An off-centre donor in a parabolic wire and a parallel magnetic field

The confinement has ω_x = 0.5 and ω_y = 0.5, and B = 0.5 lies along z. In effective atomic units and without spin, H = ½(p + A)² + 0.125(x − 1)² + 0.125y² − 1/r, with A = (−0.25y, 0.25x, 0). Enclose E, the lowest level with even parity under z → −z, in the 3D continuum.

Bounds, including intermediate ones, are rounded outwards (lower ones down, upper ones up). Gaps and percentages come from the printed numbers.

Expanded, H = H₀ − 1/r with H₀ = ½p² + (5/32)ρ² − 0.25x + 0.25L_z + 0.125, where ρ² = x² + y². Its normal modes have Ω⁴ − 0.75Ω² + 0.0625 = 0, or Ω = 0.3090 and 0.8090, and motion along z is free. So its spectrum in the sector starts at E₀ ≈ 0.5590.

By the diamagnetic inequality, 0.425(p + A)² − 1/r ≥ −0.5/0.85. The rest of H is at least 0.1972, so E ≥ −0.3911. Giving 0.315p² to the attraction puts its level n = 1 at −0.5/0.63. Then H₀ − 0.315p² has Ω⁴ − 0.35625Ω² + 0.0028223 = 0, or Ω = 0.09004 and 0.5900; and a classical minimum of −63/680, so it's at least 0.2473. Together, E ≥ −0.5464. From above, the trial function e^(−λr) with nℓ, m = 1s, 0 has ⟨H⟩ = 0.5λ² − λ + 0.125 + 0.3125/λ², and λ = 1.3 gives E ≤ −0.1450.

To prove E ≥ ε, show that H − ε has no negative eigenvalue. For a share t of the kinetic energy, write H − ε = [t(p² + λ²)/2 − 1/r] + W. The bracket is diagonal in the Sturmians, which are Coulomb functions with the common exponent λ and ⟨1/r⟩ = 1. Its entries are tλn − 1, with n = radial nodes + ℓ + 1, so only the first few are negative. If W ≥ 0, then W ≥ WP(PWP)⁻¹PW for any projector P (Aronszajn), and with P on a few Sturmians that leaves a finite matrix. For one function φ, with w = ⟨s, Wφ⟩ on each Sturmian s, the determinant changes sign, so that one negative eigenvalue is lifted, if ⟨φ, Wφ⟩ + Σw²/(tλn − 1) < 0. Sturmians left out of a table have w = 0.

Take t = 0.52, λ = 1.5 and ε = −0.246. Then H₀ − 0.26p² has Ω⁴ − 0.425Ω² + 0.00765625 = 0, or Ω = 0.137298 and 0.637298; and a classical minimum of −13/280, so it's at least 0.34086. That is at least ε + tλ²/2 = 0.339, so W ≥ 0. For the single Sturmian φ with nℓ, m = 1s, 0, which L_z annihilates,
  Wφ = [0.72/r − 0.754 + (5/32)ρ² − 0.25x]φ.
The table has each operator's element between s and φ at λ = 1. By scaling, w is their sum with the weights −0.754/1.5 ≈ −0.50267, 0.15625/1.5³ ≈ 0.046296 and −0.25/1.5² ≈ −0.11111, plus 0.72 for s = φ.
s (nℓ, m) | overlap | ρ² | x | w | tλn − 1 | w²/(tλn − 1)
1s, 0 | 1 | 2 | 0 | 0.3099 | −0.22 | −0.4365
2s, 0 | −√2/2 | −3√2 | 0 | 0.1590 | 0.56 | 0.04514
2p, 1 | 0 | 0 | −1 | 0.1111 | 0.56 | 0.02204
2p, −1 | 0 | 0 | 1 | −0.1111 | 0.56 | 0.02204
3s, 0 | 0 | 2√3 | 0 | 0.1604 | 1.34 | 0.01920
3p, 1 | 0 | 0 | 1/2 | −0.05556 | 1.34 | 0.0023
3p, −1 | 0 | 0 | −1/2 | 0.05556 | 1.34 | 0.0023
3d, 0 | 0 | −√6 | 0 | −0.1134 | 1.34 | 0.009597
4s, 0 | 0 | −1 | 0 | −0.04630 | 2.12 | 0.0010
4d, 0 | 0 | 1 | 0 | 0.04630 | 2.12 | 0.0010
The last column and ⟨φ, Wφ⟩ = 0.3099 add up to −0.0020 < 0. That lifts the bracket's only negative entry, so E ≥ −0.246.

Now P takes all Sturmians with n ≤ N. The upper bound is Rayleigh–Ritz's in the same shells, with its own λ, and both are checked in interval arithmetic.
N | functions | λ | t | lower | upper | gap/binding | seconds, given λ
1 | 1 | 1.5 | 0.52 | −0.245 | −0.145 | 0.13 | 0.03
2 | 4 | 1.9 | 0.36 | −0.226 | −0.189 | 0.048 | 0.03
3 | 10 | 1.5 | 0.5 | −0.2150 | −0.2047 | 0.013 | 0.04
5 | 35 | 2 | 0.326 | −0.21068 | −0.20996 | 9.4e-4 | 0.06
7 | 84 | 2 | 0.326 | −0.210322 | −0.210266 | 7.3e-5 | 0.1
10 | 220 | 2 | 0.32 | −0.2102895 | −0.21028784 | 2.2e-6 | 0.3
14 | 560 | 2.5 | 0.22 | −0.210288408 | −0.210288384 | 3.1e-8 | 2
With E₀ ≈ 0.5590169944, the binding energy obeys 0.769305378 ≤ E₀ − E ≤ 0.769305403, and relative gaps use its lower end. The earlier lower bounds fall short of the best upper one by 24% (diamagnetic inequality), 44% (shared kinetic energy) and 4.6% (one-function projection).

Perturbation theory from −1/2 adds 0.4375 at first order, and −0.3499 (ℓ = 0), −9/64 (ℓ = 1) and −125/1536 (ℓ = 2) at second order. Its total, −0.634, is below the best lower bound by 55% of the binding energy.

Keeping only the lowest angular momenta, at N = 7 and the same λ, with t searched afresh:
max ℓ | its weight in ψ at N = 14 (uncertified) | lower | upper
0 | 0.9473 | −0.238 | −0.164
1 | 0.0435 | −0.2153 | −0.2007
2 | 0.0079 | −0.21117 | −0.2083
3 | 0.0011 | −0.21050 | −0.20988
4 | 1.9e-4 | −0.210369 | −0.21015

The best Ritz function's moments (uncertified), with the first trial's in brackets, are ⟨1/r⟩ ≈ 1.16 (1.30), ⟨x²⟩ ≈ 0.656 (0.592), ⟨y²⟩ ≈ 0.521 (0.592), ⟨z²⟩ ≈ 0.784 (0.592), ⟨x⟩ ≈ 0.306 (0) and ⟨L_z⟩ ≈ −0.0252 (0).

Other levels, bounded the same way:
sector | level | lower | upper | level − E ≥ | ≤
odd in z | 1 | 0.3165 | 0.3177 | 0.5267 | 0.5280

The sector's lowest level of H + gx is concave in g, and its slope is the mean ⟨x⟩. So the chords between lower bounds at ±g and E ≤ −0.210288384 enclose that mean.
g | lower at g | lower at −g | mean ≥ | ≤
0.07 | −0.192298449 | −0.235474639 | 0.25 | 0.36
0.007 | −0.208184082 | −0.212464240 | 0.300 | 0.311
0.0008 | −0.210044316 | −0.210533435 | 0.3050 | 0.3064